Moment hierarchy for the spin-1/2 XY model on a bond-depleted checkerboard lattice, J = (−1, 0.4)

Spins 1/2 with Pauli matrices X, Y, Z sit on an infinite checkerboard lattice with 1/2 of its bonds removed. Its 2D cell has two sites (A1, A2), and A1(0,1) is A1 shifted by (0,1) cells. Each cell's three bonds form two symmetry classes:
class 1, J₁ = −1: A1–A2 (making dimers)
class 2, J₂ = 0.4: A1–A1(0,1), A2–A2(1,0) (making chains)
H = Σ J (XᵢXⱼ + YᵢYⱼ) counts each bond once. Bound the ground-state energy per site, e.

Bounds and proved ranges are rounded outwards (lower ends down, upper ends up), and a tiny safety margin can shift even round values. Gaps and percentages come from the printed numbers.

Let t₁, t₂ be the means of ⟨XX + YY⟩ over each class. Then e = −0.5 t₁ + 0.4 t₂. Averaged over spin rotations about z, a bond has ⟨XX⟩ = ⟨YY⟩ = t/2. Squares give a first bound. Products are symmetrized, so that anticommuting strings cancel, and a string outside H is bounded by ±1.
Call A1 site 0 and A2, A1(0,1), A1(0,−1) sites 1 to 3, with T₁ = X₀X₁+Y₀Y₁ and T₂ = X₀X₂+X₀X₃+Y₀Y₂+Y₀Y₃. For V = −3 + T₁ − 0.4 T₂,
  0 ≤ V² = 9 − 6T₁ + 2.4 T₂ + T₁² − 0.8 T₁T₂ + 0.16 T₂².
On average T₁ = t₁, T₂ = 2t₂, T₁² ≤ 4, T₁T₂ ≥ −4 and T₂² ≤ 12, so −6t₁ + 4.8 t₂ ≥ −18.12.
Multiplying by 1/12 gives e ≥ −1.5100.

Any state bounds e from above. These repeat a unit along the given cell vectors, perhaps with commuting or disjoint gates on top, so that interval arithmetic can evaluate them on the infinite lattice.
optimized unit | repeated by | e ≤
four unentangled spins | (1,1) (1,−1) | −0.9 + 10⁻⁶
four spins with 6 commuting gates exp(−iθSᶻSᶻ), one a bond, in local axes | (1,1) (1,−1) | −1.0724
one 16-site cluster | (2,−2) (1,3) | −1.0808
one 16-site cluster joined by four 4-site gates | (2,2) (2,−2) | −1.0912

The matrix ⟨P†Q⟩ over any list of operators is positive semidefinite in every state. A ground state averaged over symmetries keeps its energy, so entries can be equated under translations and 2 point operations, and many vanish or coincide by spin symmetries and time reversal. Optimizing over the remaining entries, or moments, is a semidefinite program, whose dual certificate is verified in interval arithmetic. The list is centred on A1, with 1 included, and reach is the sum of an operator's sites' distances from the centre, in bonds. For example, with A1, A2, A1(0,1), A1(0,−1) as sites 0 to 3, the matrix's real part includes
P \ Q | X₀ | X₁ | X₂ | iZ₀Y₂ | iZ₀Y₃
X₀ | 1 | (1/2)t₁ | (1/2)t₂ | (1/2)t₂ | (1/2)t₂
X₁ | (1/2)t₁ | 1 | ⟨X₁X₂⟩ | 0 | 0
X₂ | (1/2)t₂ | ⟨X₁X₂⟩ | 1 | −⟨Z₀Z₂⟩ | 0
iZ₀Y₂ | (1/2)t₂ | 0 | −⟨Z₀Z₂⟩ | 1 | ⟨Y₂Y₃⟩
iZ₀Y₃ | (1/2)t₂ | 0 | 0 | ⟨Y₂Y₃⟩ | 1

rung | operators added (how many) | moments | e ≥ | relative gap to −1.0912 | uncertified t₁, t₂ | seconds
1 | X, Y, Z to reach 1 (12); H's own bond strings to reach 1 (6) | 10 | −1.2807 | 17% | 1.56, −1.25 | <0.1
2 | X, Y, Z to reach 3 (66); H's own bond strings to reach 5 (42) | 258 | −1.2807 | 17% | 1.56, −1.25 | <0.1
3 | other Pauli strings on bonds to reach 3 (63) | 470 | −1.1470 | 5.1% | 1.61, −0.86 | 0.1
4 | products of spins two steps apart to reach 2 (81) | 1057 | −1.1373 | 4.2% | 1.61, −0.83 | 0.4
5 | three-spin products to reach 2 (81) | 1189 | −1.1342 | 3.9% | 1.63, −0.80 | 0.7
6 | X, Y, Z to reach 5 (210); H's own bond strings to reach 7 (90); other Pauli strings on bonds to reach 5 (147) | 4486 | −1.1201 | 2.6% | 1.62, −0.77 | 17
Three-spin products live on connected triples.

Starting from rung 5's −1.1342, each group of operators is either dropped or extended by one shell, and the extensions' gains were used to choose rung 6:
operators | e ≥ if dropped | next reach (how many) | moments | e ≥ if extended
X, Y, Z | −1.1511 | 4 (126) | 1947 | −1.1260
H's own bond strings | −1.1344 | 7 (90) | 1733 | −1.1330
other Pauli strings on bonds | −1.1495 | 5 (147) | 2111 | −1.1267
products of spins two steps apart | −1.1404 | 4 (216) | 3191 | −1.1300
three-spin products | −1.1373 | 3 (243) | 1673 | −1.1318
Dropping X, Y, Z costs most, 0.0169 or 39% of that rung's gap. Of the extensions that were run, that of X, Y, Z gains most, 0.0082 or 19% of that rung's gap.

Rung 6 raises the −1.5100 worked out above to −1.1201, with a separate certificate that isn't printed. So −1.1201 ≤ e ≤ −1.0912, which is 0.1912 to 0.2201 below the unentangled state's −0.9. Quantum Monte Carlo on 968 sites at temperature 1/10 gives an uncertified −1.0993 ± 0.0003, 72% of the way from the lower bound to the upper. Minimizing and maximizing a mean under rung 5 and e ≤ −1.0912 bounds it too.
symmetry-averaged mean | rung 6, uncertified | best trial state | proved range
t₁ | 1.624 | 1.619 | 1.286 to 1.909
t₂ | −0.770 | −0.704 | −1.121 to −0.342
XX on A1–A2(−1,0) (2 steps) | −0.340 | not run | −0.509 to −0.155
XX on A1–A2(1,0) (2 steps) | −0.340 | not run | −0.509 to −0.155
XX on A1–A2(−1,−1) (3 steps) | 0.286 | not run | −0.087 to 0.566
XX on A1–A1(1,0) (3 steps) | −0.323 | not run | −0.513 to −0.126
XX on A1–A1(1,1) (4 steps) | 0.279 | not run | not run

At other values of J₂, rung 5 and a state with commuting gates, its repeating unit and angles chosen afresh for each row, give these bounds, beside the rung's uncertified means:
J₂ | e ≥ | e ≤ | relative gap | t₁ | t₂ | XX on A1–A2(−1,0)
−0.2 | −1.0236 | −0.9999 | 2.4% | 1.94 | 0.28 | 0.13
0 | −1.0001 | −0.9999 | 0.020% | 2.00 | 0.00 | 0.00
0.2 | −1.0236 | −0.9999 | 2.4% | 1.94 | −0.28 | −0.13
0.6 | −1.3218 | −1.2477 | 5.9% | 1.40 | −1.04 | −0.43
0.8 | −1.5394 | −1.4535 | 5.9% | 1.27 | −1.13 | −0.45
1.2 | −2.0108 | −1.8982 | 5.9% | 1.11 | −1.21 | −0.45